The 3sσ level of NeH¹⁰⁺ at R = 0.8 bohr

An electron in ℝ³ has H = −½Δ − 10/r_A − 1/r_B in atomic units, with A and B fixed 0.8 apart. In ξ = (r_A+r_B)/0.8 and η = (r_B−r_A)/0.8, 3sσ has axial angular momentum m = 0, 2 nodes in ξ and no node in η. We enclose the 3sσ eigenvalue E.

Bounds are rounded outwards (lower ones down, upper ones up). Gaps and percentages come from the printed numbers, unless stated otherwise.

At R = 0 the level is the 3s state of charge 11, at −121/18. At large R, 3sσ becomes A's n = 3 parabolic state with n₁ = 2, n₂ = 0, at −50/9.

With E = −(25/8)p², 2r_Ar_B(H−E) splits into
X = −∂(ξ²−1)∂ + p²(ξ²−1) − 8.8ξ on ξ > 1 and Y = −∂(1−η²)∂ + p²(1−η²) − 7.2η on |η| < 1.
Let α be X's third eigenvalue, and β Y's lowest. Both grow with p, and they cancel at the p of 3sσ. So any p and λ with α ≥ λ ≥ −β prove E ≥ −(25/8)p², and the reverse inequalities prove the reverse.

For a lower bound take p = 1.41 and λ = 3.32, and put ν = 8.8/2p = 440/141 and x = 2.82(ξ−1). Expand in Laguerre functions, f = e^(−x/2) Σ cₖLₖ(x). X is the diagonal 5.64(k+1/2) − ν(ν−1) − 8.8, plus D†D with D = x d/dx + x/2 − 299/141. D†D is a sum of squares that link neighbouring k. Dropping the squares that reach k ≥ 4 can only lower X − 3.32. It leaves a diagonal tail ≥ 6.64 and this form, exact in the proof and rounded here:
−15.92c₀² − 10.28c₁² − 4.637c₂² + 1.003c₃² + (2.121c₀ + c₁)² + (1.121c₁ + 2c₂)² + (0.1206c₂ + 3c₃)².
Gaussian elimination, here and below on the exact form, gives the pivots −11.4 (c₀), −7.63 (c₁), 0.0356 (c₂), 6.33 (c₃). Each negative one counts an eigenvalue under λ, and with 2 negative pivots, α ≥ 3.32.

On series Σ (2l+1)uₗPₗ(η) of Legendre polynomials, Y + 3.32 has the form Σ [(2l+1)(l²+l−3.88)uₗ² + 7.2(l+1)(uₗ−uₗ₊₁)² + 1.9881(l+1)(l+2)(uₗ−uₗ₊₂)²/(2l+3)]. Dropping the squares that reach l ≥ 4 leaves a tail ≥ 16.12 and this symmetric 4×4 band matrix:
l | diagonal | to l+1 | to l+2 | pivot
0 | 4.645 | −7.2 | −1.325 | 4.65
1 | 18.35 | −14.4 | −2.386 | 7.19
2 | 47.93 | −21.6 | – | 9.87
3 | 80.83 | – | – | 5.85
With no negative pivot, β ≥ −3.32 and E ≥ −(25/8)(1.41)² ≥ −6.22.

For an upper bound keep every square, but set the coefficients with k ≥ 4 or l ≥ 4 to zero, which can only raise α and β. At p = 1.395, λ = 3.1 and ν = 880/279, X − 3.1 gives
−15.90c₀² − 10.32c₁² − 4.744c₂² + 0.8356c₃² + (2.154c₀ + c₁)² + (1.154c₁ + 2c₂)² + (0.1541c₂ + 3c₃)² + (−0.8459c₃)²,
with pivots −11.3 (c₀), −7.58 (c₁), −0.0177 (c₂), 22.6 (c₃), so α < 3.1. Y + 3.1 gives Σ [(2l+1)(l²+l−4.1)uₗ² + 7.2(l+1)(uₗ−uₗ₊₁)² + 1.946025(l+1)(l+2)(uₗ−uₗ₊₂)²/(2l+3)], which is about −9.2 at (u₀, u₁, u₂, u₃) = (12, 7, 3, 1). So β < −3.1 and E < −6.08.

Keeping N Laguerre and L Legendre terms, and tuning p, gives these bounds on E. The spreads are the distances between the two bounds on α, and on β, at the true p.
N | L | α spread | β spread | lower | upper | gap/(−E) | time
0 | 0 | – | – | −11.4 | none | – | 5 ms
4 | 2 | 0.001 | 4 | −7.50 | −5.70 | 29% | 7 ms
4 | 4 | 0.001 | 0.1 | −6.195 | −6.131 | 1.0% | 6 ms
4 | 6 | 0.001 | 0.0004 | −6.13718 | −6.13649 | 0.011% | 6 ms
5 | 8 | 0.0001 | 2×10⁻⁷ | −6.136855 | −6.136805 | 0.00081% | 7 ms
6 | 8 | 1×10⁻⁵ | 2×10⁻⁷ | −6.1368366 | −6.1368303 | 0.00010% | 7 ms
8 | 8 | 4×10⁻⁷ | 2×10⁻⁷ | −6.13683390 | −6.13683364 | 4.2×10⁻⁶% | 8 ms
The first row, with no squares, solves 10p + 4.4/p − 19.36/p² = 16. With long cuts but one whole group of squares omitted, the bound is −8.32 without D†D (36% too low), −7.45 without 7.2(1−η) (21% too low) and −6.50 without p²(1−η²) (5.9% too low).

Uncertified, the eigenfunctions of X and Y for 3sσ have ⟨ξ⟩ = 2.400, ⟨ξ²⟩ = 7.580, ⟨η⟩ = 0.769 and ⟨η²⟩ = 0.640. So ⟨1/r_A⟩ = (5/2)(2.400 + 0.769)/(7.580 − 0.640) = 1.14, ⟨1/r_B⟩ = (5/2)(2.400 − 0.769)/(7.580 − 0.640) = 0.588. Their unrounded values give ⟨−½Δ⟩ = 5.86 and, by the virial theorem, dE/dR = 0.34.

Changing the number of η nodes from 0, cuts that reach a gap of 0.01% before rounding give:
level | ξ, η nodes | p | N | L | E
3sσ | 2, 0 | 1.4 | 5 | 6 | [−6.1371, −6.1367]
4pσ | 2, 1 | 1.1 | 4 | 7 | [−3.6796, −3.6794]
5dσ | 2, 2 | 0.90 | 6 | 7 | [−2.5143, −2.5141]
6fσ | 2, 3 | 0.74 | 9 | 8 | [−1.7096, −1.7095]
7gσ | 2, 4 | 0.63 | 12 | 8 | [−1.2417, −1.2416]